Bounds on the spread of a 8σ hole in GaB

GaB has a bond of 2.51 Å, with z pointing from Ga to B. Ĥ is the Coulomb Hamiltonian of 6 electrons (30 more are frozen) in 9 orbitals: 8σ² 9σ² 10σ² of Hartree–Fock (RHF) in cc-pVTZ, and the span of their 6 most occupied MP2 natural virtuals. Its rounded integrals define a finite-basis problem, not the continuum one. Energies are in eV, with totals counted from E(RHF) = −1947.797 Eh. The Fock levels are 8σ −14.80 (59% on B), 9σ −10.80 (60% on Ga), 10σ −6.22 (55% on B), 4π 2.68 (71% on Ga), 5π 4.78 (71% on B), 11σ 7.54 (53% on Ga) and 12σ 13.39. Percentages are uncertified weights of orbitals on atoms and, below, of vectors in excitations i → a of the RHF determinant (only the largest are listed).

ψ is the lowest of 696 ¹A₁ states (in C₂v). An electron is suddenly removed from 8σ. Bound the probability F(t) that the ion is left less than t above ψ, from k Lanczos steps on the normalized hole state. Their diagonal and off-diagonal elements a_k and b_k are fixed by its first 2k energy moments (ψ comes from an untimed, verified diagonalization). Bounds are rounded outwards. Widths are taken from the printed bounds; other table entries, intermediate steps and diagnostics use unrounded values.

The 8σ spin orbital has occupation 0.9677, and its hole spreads over 510 ²A₁ states with mean a₁ = 15.250, against Koopmans' 14.80. The variance, b₁² = 3.939², is 23% 9σ 10σ → 11σ, 22% 8σ 10σ → 12σ and 16% 8σ 10σ → 11σ. By Cantelli, F(11) ≤ 3.939²/(3.939² + 4.250²) ≈ 0.463 and F(23) ≥ 7.750²/(3.939² + 7.750²) ≈ 0.794.

With a₂ = 27.180 and b₂ = 8.133, the orthonormal polynomials at t = 17 are p₁ = 1.750/3.939 = 0.4443 and p₂ = (−10.180×0.4443 − 3.939)/8.133 = −1.0404. So a line at 17 can hold at most 1/(1 + 0.4443² + 1.0404²) ≈ 0.439. It does so when the Lanczos matrix is extended to 3×3 with the diagonal element 17 − 8.133×0.4443/(−1.0404) ≈ 20.5, which gives the rounded weights 0.5284 at 12.7, 0.4386 at 17 and 0.0330 at 33.2. By the Chebyshev–Markov–Stieltjes inequalities, its weight below t, without and with that line, encloses the true one: F(17) is in [0.528, 0.968]. No gap is needed.

The chain goes on with (a, b) = (34.7, 12.8), (37.2, 15.5), …, and 32 steps take 14 ms. The table bounds F(t), and its last row the most that any cell of a fine partition of the energy axis can hold:
t | k = 1 | k = 2 | k = 4 | k = 8 | k = 16 | k = 32
11 | [0, 0.463] | [0, 0.204] | [0, 0.057] | [0, 0.017] | [0.001, 0.003] | [0.001, 0.002]
13 | [0, 0.755] | [0, 0.630] | [0, 0.507] | [0, 0.250] | [0.001, 0.117] | [0.001, 0.003]
14 | [0, 0.909] | [0, 0.908] | [0.031, 0.873] | [0.187, 0.841] | [0.400, 0.819] | [0.467, 0.805]
15 | [0, 0.997] | [0.089, 0.955] | [0.378, 0.901] | [0.666, 0.850] | [0.735, 0.832] | [0.808, 0.814]
16 | [0.034, 1] | [0.334, 0.963] | [0.586, 0.916] | [0.753, 0.860] | [0.785, 0.842] | [0.811, 0.820]
17 | [0.164, 1] | [0.528, 0.968] | [0.682, 0.931] | [0.782, 0.875] | [0.805, 0.851] | [0.821, 0.837]
19 | [0.475, 1] | [0.724, 0.976] | [0.771, 0.958] | [0.807, 0.928] | [0.825, 0.892] | [0.836, 0.869]
23 | [0.794, 1] | [0.850, 0.992] | [0.865, 0.986] | [0.900, 0.974] | [0.925, 0.965] | [0.942, 0.956]
any one line | ≤ 1 | ≤ 0.94 | ≤ 0.86 | ≤ 0.83 | ≤ 0.78 | ≤ 0.41

Diagonalization (uncertified) finds the main lines 0.38 at 13.37 (36% 10σ² → 11σ), 0.29 at 13.83 (27% 10σ² → 11σ), 0.14 at 14.17 (22% 9σ 10σ² → 4π 5π) and 0.024 at 20.16 (19% 9σ 10σ² → 4π 5π). The widest interval left, at t = 14, is 0.17 eV from the line at 13.83. At k = 32, the moments prove that no state of the ion holds half of the 8σ hole, so the orbital picture fails for it.

For each hole, the same bounds on F at a window's two ends bound the weight in it:
hole | occupation | a₁ | b₁ | k | heaviest Ritz line | window | weight in it
8σ | 0.968 | 15.25 | 3.94 | 32 | 0.362 at 13.36 | 11 to 15 | [0.807, 0.813]
9σ | 0.946 | 11.60 | 3.39 | 32 | 0.789 at 10.41 | 8 to 12 | [0.789, 0.790]
10σ | 0.949 | 6.78 | 3.49 | 32 | 0.944 at 6.02 | 4 to 8 | [0.944, 0.945]